Two-electron density-matrix bounds for dichlorine (Cl₂) at 3.5 Å, (10e, 10o)

The bond is stretched from 2.03 to 3.5 Å. H is the Coulomb Hamiltonian of 10 electrons in the 10 natural orbitals of a ¹Ag CASSCF/def2-SVP solution, with 12 inner orbitals (4 ag, 1 b₂g, 1 b₃g, 4 b₁u, 1 b₂u, 1 b₃u) kept full. This finite model is defined by its integrals in double precision, and its lower bounds say nothing about the continuum.

Orbitals (D2h labels; main atomic weights; outer means beyond the valence shells):
1 (b₂u), 2 (b₃u): π; Cl 3p 100%
3 (b₂g), 4 (b₃g): π*; Cl 3p 100%
5 (ag): σ; Cl 3p 100%
6 (b₁u): σ*; Cl 3p 100%
7 (ag), 8 (au), 9 (b₁g), 10 (b₁u): outer Cl dδ

The determinant Φ with occupations |2222200000⟩ lies at −918.4802 hartree. E is H's lowest singlet eigenvalue, in millihartree (mEh) from there, and −E will be called the correlation energy. How closely does each positivity condition bound E, and what does it forbid?

Energy bounds are rounded outwards (lower ones down, upper ones up). The gaps and percentages that follow come from the printed numbers, and are rounded down where marked ≥.

⟨H⟩ is linear in the one- and two-electron density matrices (the moments), so its minimum under conditions that every state obeys is a lower bound, here certified in interval arithmetic. The minimizing moments are called the optimum. With annihilators a, occupations n = a†a and their total N, ⟨B†B⟩ ≥ 0 for any linear combination B of monomials aa (D), a†a† (Q) or a†a (G). For aaa (T1) or a†aa (T2), the three-electron terms cancel in ⟨B†B + BB†⟩ ≥ 0. The moments are spin-invariant, and obey the sum rules ⟨X(N − 10)⟩ = ⟨XS_z⟩ = 0 for X = 1 or a†a. So the 10 electrons form 15 singlet and 30 triplet pairs, as do the 10 holes. The 401 distinct moments fill blocks of these sizes.
operators | Ag | B₁g | B₂g | B₃g | Au | B₁u | B₂u | B₃u
D, Q, spin 0 | 12 | 6 | 6 | 6 | 6 | 7 | 6 | 6
D, Q, spin 1 | 2 | 6 | 6 | 6 | 6 | 7 | 6 | 6
G, spin 0 | 14 | 12 | 12 | 12 | 12 | 14 | 12 | 12
G, spin 1 | 14 | 12 | 12 | 12 | 12 | 14 | 12 | 12
T1, spin 1/2 | 42 | 41 | 41 | 41 | 41 | 42 | 41 | 41
T1, spin 3/2 | 12 | 16 | 16 | 16 | 16 | 12 | 16 | 16
T2, spin 1/2 | 128 | 124 | 124 | 124 | 124 | 128 | 124 | 124
T2, spin 3/2 | 54 | 57 | 57 | 57 | 57 | 54 | 57 | 57

H couples Φ by V = 189 mEh to a function with occupations |2222020000⟩ that lies Δ = 82 above it, so those two alone reach about Δ/2 − √(V² + Δ²/4) = −152. Full CI (2,528 ¹Ag functions) gives a state Ψ with the leading weights |2222200000⟩ 0.595, |2222020000⟩ 0.384, |1221200110⟩ 0.00089, |2112200110⟩ 0.00089, |1221201001⟩ 0.00089, |2112201001⟩ 0.00089 and occupations 1.989, 1.989, 1.989, 1.989, 1.216, 0.785, 0.011, 0.011, 0.011, 0.011. With such a weight, Φ may lie well above the Hartree–Fock determinant, which would make relative gaps look smaller. Ψ proves E ≤ −205.6295 and is numerically exact, so a lower bound's gap to that is its own slack. Among cheaper upper bounds, CISD (68 functions) gives −184, CISDT (242 functions) gives −184 and CISDTQ (889 functions) gives −205.27.

In the ladder, Pauli caps each spin orbital at one electron. An eigenvalue is the least value of a condition's mean square over B with coefficients of norm 1, and the last column has those below −10⁻⁵ of the next two conditions, at each optimum.
conditions | E ≥ | gap | gap over −E | seconds | eigenvalues
D | −6797 | 6591.3705 | 3205% | 0.09 | Q −1.5, G −10
D+Pauli | −6732 | 6526.3705 | 3174% | 0.1 | Q −1.0, G −7.1
DQ | −3033 | 2827.3705 | 1375% | 0.1 | G −4.0, T1 −0.50
DG | −279.6 | 73.9705 | 36% | 0.2 | Q −0.41, T1 −0.41
DQG | −210.53 | 4.9005 | 2.4% | 0.3 | T1 −0.0041, T2 −0.0070
DQG+T1 | −208.61 | 2.9805 | 1.4% | 0.9 | T2 −0.0017
DQG+T2 | −205.6973 | 0.0678 | 0.033% | 5.2 | T1 −0.00017
DQG+T1+T2 | −205.6644 | 0.0349 | 0.017% | 6.8 | –

D alone lets orbital 1 [π] hold 2.50 electrons, and Pauli closes 1.0% of the D gap.

The D+Pauli optimum violates Q, for example on orbitals 1 [π] and 4 [π*]. For B = a†₁↑a†₄↓, B†B = (1−n₁↑)(1−n₄↓) = 1 − n₁↑ − n₄↓ + n₁↑n₄↓ has the mean 0.002 in Ψ, but −1.000 in that optimum. In all, Q closes 57% of the D+Pauli gap. Imposing this inequality alone gains next to nothing. All of Q on these 2 orbitals gives E ≥ −6668, or 1.7% of the gain from Q.

The DQ optimum violates G, for example on orbitals 5 [σ] and 6 [σ*]. For B = a†₅↑a₆↑, B†B = (1−n₅↑)n₆↑ = n₆↑ − n₅↑n₆↑ has the mean 0.392 in Ψ, but −1.500 in that optimum. In all, G closes 99.8% of the DQ gap. Imposing this inequality alone gives E ≥ −3030, or 0.1% of the gain from G. All of G on these 2 orbitals gives E ≥ −3030, or 0.1% of that gain.

The DG optimum violates Q, for example on orbitals 5 [σ] and 6 [σ*]. Take B₁ = a†₆↑a†₆↓ and B₂ = a†₅↑a†₅↓.
rounded mean of | Ψ | DG
B₁†B₁ = (1−n₆↑)(1−n₆↓) = 1 − n₆↑ − n₆↓ + n₆↑n₆↓ | 0.608 | 0.176
B₂†B₂ = (1−n₅↑)(1−n₅↓) = 1 − n₅↑ − n₅↓ + n₅↑n₅↓ | 0.392 | 0.174
B₁†B₂ = a₆↓a₆↑a†₅↑a†₅↓ = a†₅↑a†₅↓a₆↓a₆↑ | −0.488 | −0.321
In the last column the cross term's size exceeds the Cauchy–Schwarz limit √(0.176×0.174) = 0.175. For B = B₁ + B₂, ⟨B†B⟩ = 0.176 + 0.174 − 2×0.321 = −0.292, against 0.024 in Ψ. In all, Q closes 93% of the DG gap. Imposing this 2×2 block alone gives E ≥ −278.0, or 2.3% of the gain from Q. All of Q on these 2 orbitals gives E ≥ −258.6, or 30% of that gain.

The DQG optimum violates T1, for example on orbitals 5 [σ], 6 [σ*] and 9 [outer Cl dδ]. Take B₁ = a₉↑a₆↑a₅↓ and B₂ = a₉↓a₆↑a₅↑ (braces are anticommutators).
rounded mean of | Ψ | DQG
{B₁†, B₁} = n₅↓n₆↑n₉↑ + (1−n₅↓)(1−n₆↑)(1−n₉↑) = 1 − n₅↓ − n₆↑ − n₉↑ + n₅↓n₆↑ + n₅↓n₉↑ + n₆↑n₉↑ | 0.0000 | 0.0007
{B₂†, B₂} = n₅↑n₆↑n₉↓ + (1−n₅↑)(1−n₆↑)(1−n₉↓) | 0.0000 | −0.0002
{B₁†, B₂} = [n₆↑ + (1−n₆↑)]a†₅↓a†₉↑a₉↓a₅↑ = a†₅↓a†₉↑a₉↓a₅↑ | 0.0000 | 0.0009
The last column's −0.0002 for B₂ is already impossible, and the cross term makes it worse. For B = B₁ − B₂, ⟨B†B + BB†⟩ = 0.0007 − 0.0002 − 2×0.0009 = −0.0013, against 0.0000 in Ψ. In all, T1 closes 39% of the DQG gap. Imposing this 2×2 block alone gains next to nothing. All of T1 on these 3 orbitals gains next to nothing.

The DQG optimum violates T2, for example on orbitals 1, 2 [π] and 5 [σ]. Take B₁ = a†₂↓a₂↑a₁↑ and B₂ = a†₅↓a₅↑a₁↑.
rounded mean of | Ψ | DQG
{B₁†, B₁} = n₁↑n₂↑(1−n₂↓) + (1−n₁↑)(1−n₂↑)n₂↓ = n₂↓ + n₁↑n₂↑ − n₁↑n₂↓ − n₂↑n₂↓ | 0.0042 | 0.0083
{B₂†, B₂} = n₁↑n₅↑(1−n₅↓) + (1−n₁↑)(1−n₅↑)n₅↓ | 0.0000 | 0.0003
{B₁†, B₂} = [n₁↑ + (1−n₁↑)]a†₂↑a†₅↓a₅↑a₂↓ = a†₂↑a†₅↓a₅↑a₂↓ | 0.0000 | −0.0043
In the last column the cross term's size exceeds the Cauchy–Schwarz limit √(0.0083×0.0003) = 0.0016. For B = B₁ + 2B₂, ⟨B†B + BB†⟩ = 0.0083 + 4×0.0003 − 4×0.0043 = −0.0077, against 0.0042 in Ψ. In all, T2 closes 99% of the DQG gap. Imposing this 2×2 block alone gains next to nothing. All of T2 on these 3 orbitals gains next to nothing.

The DQG+T1 optimum violates T2, for example on orbitals 2 [π], 3 [π*] and 7, 10 [outer Cl dδ]. Take B₁ = a†₇↓a₁₀↑a₂↑, B₂ = a†₁₀↓a₇↑a₂↑, B₃ = a†₇↓a₇↑a₃↑ and B₄ = a†₁₀↓a₁₀↑a₃↑.
rounded mean of | Ψ | DQG+T1
{B₁†, B₁} = n₂↑(1−n₇↓)n₁₀↑ + (1−n₂↑)n₇↓(1−n₁₀↑) = n₇↓ − n₂↑n₇↓ + n₂↑n₁₀↑ − n₇↓n₁₀↑ | 0.00308 | 0.00293
{B₂†, B₂} = n₂↑n₇↑(1−n₁₀↓) + (1−n₂↑)(1−n₇↑)n₁₀↓ | 0.00299 | 0.00272
{B₃†, B₃} = n₃↑n₇↑(1−n₇↓) + (1−n₃↑)(1−n₇↑)n₇↓ | 0.00307 | 0.00261
{B₄†, B₄} = n₃↑n₁₀↑(1−n₁₀↓) + (1−n₃↑)(1−n₁₀↑)n₁₀↓ | 0.00298 | 0.00249
{B₁†, B₂} = −[n₂↑ + (1−n₂↑)]a†₁₀↑a†₁₀↓a₇↓a₇↑ = −a†₁₀↑a†₁₀↓a₇↓a₇↑ | −0.00149 | −0.00142
{B₁†, B₃} = [(1−n₇↓) + n₇↓]a†₂↑a†₁₀↑a₇↑a₃↑ = a†₂↑a†₁₀↑a₇↑a₃↑ | −0.00176 | −0.00170
{B₁†, B₄} = −[n₁₀↑ + (1−n₁₀↑)]a†₂↑a†₁₀↓a₇↓a₃↑ = −a†₂↑a†₁₀↓a₇↓a₃↑ | 0.00094 | 0.00051
{B₂†, B₃} = −[n₇↑ + (1−n₇↑)]a†₂↑a†₇↓a₁₀↓a₃↑ = −a†₂↑a†₇↓a₁₀↓a₃↑ | 0.00094 | 0.00045
{B₂†, B₄} = [(1−n₁₀↓) + n₁₀↓]a†₂↑a†₇↑a₁₀↑a₃↑ = a†₂↑a†₇↑a₁₀↑a₃↑ | −0.00166 | −0.00153
{B₃†, B₄} = [n₃↑ + (1−n₃↑)]a†₇↑a†₁₀↓a₁₀↑a₇↓ = a†₇↑a†₁₀↓a₁₀↑a₇↓ | −0.00149 | −0.00201
For B = B₁ + B₂ + B₃ + B₄, the last column gives ⟨B†B + BB†⟩ = 0.00293 + 0.00272 + 0.00261 + 0.00249 − 2×0.00142 − 2×0.00170 + 2×0.00051 + 2×0.00045 − 2×0.00153 − 2×0.00201 = −0.00065, against 0.00308 in Ψ. In all, T2 closes 99% of the DQG+T1 gap. Imposing this 4×4 block alone gains next to nothing. All of T2 on these 4 orbitals gains next to nothing.

The optima's moments, here and above, are uncertified. In this selection, n with no arrow counts both spins.
rounded mean of | Ψ | DQG+T1+T2 | DQG+T1 | DQG | DQ
n₁, n₂ | 1.989 | 1.989 | 1.983 | 1.979 | 1.000
n₃, n₄ | 1.989 | 1.989 | 1.981 | 1.974 | 1.000
n₅ | 1.216 | 1.216 | 1.227 | 1.235 | 1.000
n₆ | 0.785 | 0.785 | 0.801 | 0.815 | 1.000
n₇, n₈, n₉, n₁₀ | 0.011 | 0.011 | 0.011 | 0.011 | 1.000
a†₆↑a†₆↓a₅↓a₅↑ | −0.488 | −0.488 | −0.481 | −0.471 | −0.186
a†₈↑a†₈↓a₃↓a₃↑ | −0.020 | −0.020 | −0.023 | −0.023 | −0.233
a†₇↑a†₇↓a₁↓a₁↑ | −0.019 | −0.019 | −0.023 | −0.024 | −0.235

So −205.6644 ≤ E ≤ −205.6295. CISD provably holds at least 184/210.53 ≥ 87.3% of the correlation energy by DQG, and 184/205.6644 ≥ 89.4% by DQG+T1+T2.